Casimir inequalities for a spin-(½, ½, 1) Heisenberg strip with three sites, two triangles and three pentagons per cell

Each cell n ∈ ℤ has spins aₙ, bₙ and cₙ of lengths ½, ½ and 1 (ħ = 1), and

H = Σₙ [aₙ·bₙ + 2 (aₙ·aₙ₊₁ + bₙ·bₙ₊₁ + bₙ·cₙ + cₙ·aₙ₊₂) + aₙ·bₙ₊₁].

Bound the ground-state energy per cell, e, in exact rationals by adding angular momenta.

Bounds and percentage ranges are rounded outwards (lower ends down, upper ends up), but a fraction's decimal after ≈ is rounded to the nearest. The gap and percentages come from the printed bounds.

Averaged over n, let x = ⟨aₙ·bₙ⟩, y = ⟨aₙ·aₙ₊₁ + bₙ·bₙ₊₁⟩/2, z = ⟨aₙ·bₙ₊₁⟩ and u = ⟨bₙ·cₙ + cₙ·aₙ₊₂⟩/2, so that e = x + 4y + z + 4u. A block here is two groups of spins, with one coupling inside each and one between them. The pairs in a group of total length A add up to [A(A + 1) − Σs(s + 1)]/2, and groups of lengths A ≥ B have a scalar product in [−B(A + 1), AB]. A block's lowest level, averaged over its images under the lattice's symmetries, is a linear inequality on the means, and a linear program combines these.

Single bonds give x ≥ −3/4, y ≥ −3/4, z ≥ −3/4 and u ≥ −1, so e ≥ −3/4 − 3 − 3/4 − 4 = −17/2 = −8.5.

Blocks of three spins:
- (a₁ + b₁ + b₂)² ≥ 3/4 (spin ½ or more) puts its three pairs' sum at or above (3/4 − 3×3/4)/2, so x + y + z ≥ −3/4 (the last optimum had −9/4).
- b₁·(c₁ + b₂) ≥ −½×(3/2 + 1), so y + u ≥ −5/4 (was −7/4).
Then e = (x + y + z) + 3(y + u) + u ≥ −3/4 − 15/4 − 1 = −11/2 = −5.5. An optimal point is x = −1/4, y = −1/4, z = −1/4, u = −1. Such blocks of four, five or six gain nothing in x, y, z and u alone.

Bring in the uncoupled p = ⟨cₙ·aₙ₊₁ + cₙ·bₙ₊₁⟩/2, which must cancel in the end:
- With a₂ + b₂ of length 0 or 1, −c₁·(a₂ + b₂) + a₂·b₂ is at least 0 − 3/4 = −3/4 or −1 + 1/4 = −3/4, so x − 2p ≥ −3/4.
- b₂·(a₁ + b₁ + c₂) ≥ −½×(2 + 1), so y + z + u ≥ −3/2.
- With c₁ + b₂ of length ½ or 3/2, 3 b₁·(c₁ + b₂) + c₁·b₂ is at least −9/4 − 1 = −13/4 or −15/4 + 1/2 = −13/4, so 3y + 3u + p ≥ −13/4.
- b₂·(a₁ + c₂) ≥ −½×(3/2 + 1), so z + u ≥ −5/4.
Then e = (3/7)(x + y + z) + (4/7)(x − 2p) + (1/7)(y + z + u) + (8/7)(3y + 3u + p) + (3/7)(z + u) ≥ −9/28 − 3/7 − 3/14 − 26/7 − 15/28 = −73/14 ≈ −5.2143. An optimal point is x = −5/28, y = −1/4, z = −9/28, u = −13/14, p = 2/7.

Bring in the uncoupled q = ⟨bₙ·cₙ₊₁ + cₙ·aₙ₊₃⟩/2 and r = ⟨aₙ·cₙ₊₁ + cₙ·bₙ₊₃⟩/2, which must cancel in the end:
- With a₁ + b₁ + c₂ of length 0, 1 or 2, 4 b₂·(a₁ + b₁ + c₂) + a₁·b₁ + a₁·c₂ + b₁·c₂ is at least 0 − 7/4 = −7/4, −4 − 3/4 = −19/4 or −6 + 5/4 = −19/4, so x + 4y + 4z + 4u + q + r ≥ −19/4.
- With a₁ + b₁ of length 0 or 1, −c₂·(a₁ + b₁) + a₁·b₁ is at least 0 − 3/4 = −3/4 or −1 + 1/4 = −3/4, so x − q − r ≥ −3/4.
Then e = (1/4)(x + 4y + 4z + 4u + q + r) + (1/2)(x − 2p) + (1/4)(x − q − r) + (3y + 3u + p) ≥ −19/16 − 3/8 − 3/16 − 13/4 = −5. An optimal point is x = −7/20, y = −1/4, z = −1/20, u = −9/10, p = 1/5, q = 1/4, r = 3/20.

All two-group blocks of up to six among nine consecutive spins (ordered a₁, b₁, c₁, a₂, …), with 17 unknowns, stay at −5. The uncoupled p, q and r were picked with hindsight, by trying subsets of the means in this program's certificate.

From above, take products of blocks in which two groups at full length are coupled to their least total spin. The projection theorem gives the moments, and a bond between blocks has their product. Periods of 1, 2 and 3 cells were searched.
- Single spins, repeated every two cells: point a₁, b₁, c₂ up and c₁, a₂, b₂ down. Then x = 1/4, y = −1/4, z = −1/4 and u = −1/2, so e ≤ −3.
- Pairs, repeated every two cells: couple c₁ with b₁ to total spin ½, pointing down, so that ⟨b₁·c₁⟩ = −1, ⟨cᶻ₁⟩ = −2/3 and ⟨bᶻ₁⟩ = 1/6; likewise c₂ with b₂, pointing up; point a₁ up and a₂ down. Then x = 1/12, y = (−2×1/4 − 2×1/36)/4 = −5/36, z = −1/12 and u = (−2×1 − 2×1/3)/4 = −2/3, so e ≤ −29/9 ≈ −3.2222.
- Up to four spins, repeated every cell: couple b₁ + a₃ (spin 1) with c₁ to a singlet, so that, for example, ⟨b₁·c₁⟩ = −1. Then x = 0, y = 0, z = 0 and u = −1, so e ≤ −4.

Numerically, locally translation-invariant density matrices on 9 spins certify e ≥ −4.538 (0.4 s for the best cluster tried), and a matrix-product state of bond dimension 32 certifies e ≤ −4.424 (1 s). The gap between the rational bounds −5 and −4 is 1.00, about 23% of |e| ≈ 4.424. By the numerical bounds, the rational lower bound's own error is 46 to 58% of that gap.

The matrix-product state has x = 0.0478, y = −0.2012, z = −0.0779, u = −0.8973, p = 0.2794, q = 0.2901 and r = 0.1260 (uncertified). Its excess over −5 is the sum of each inequality's slack times its multiplier:

inequality | slack | multiplier | product
x + 4y + 4z + 4u + q + r ≥ −19/4 | 0.5083 | 1/4 | 0.1271
x − 2p ≥ −3/4 | 0.2390 | 1/2 | 0.1195
x − q − r ≥ −3/4 | 0.3817 | 1/4 | 0.0954
3y + 3u + p ≥ −13/4 | 0.2339 | 1 | 0.2339

These products, from the rounded means, add up to 0.5759.

With coupling J on the y and u bonds, e = x + 2Jy + z + 2Ju. Keep to coupled pairs. Other blocks then matter too:
- a₁·(b₁ + b₂) ≥ −½×(1 + 1), so x + z ≥ −1.
- b₂·(a₁ + a₂ + c₂) ≥ −½×(2 + 1), so x + z + u ≥ −3/2.

J | optimal x, y, z, u | e ≥
0 to 1/4 | −1/4, 1/4, −3/4, −1/2 | −1 − (1/2)J
1/4 to 4 | −1/4, −1/4, −1/4, −1 | −1/2 − (5/2)J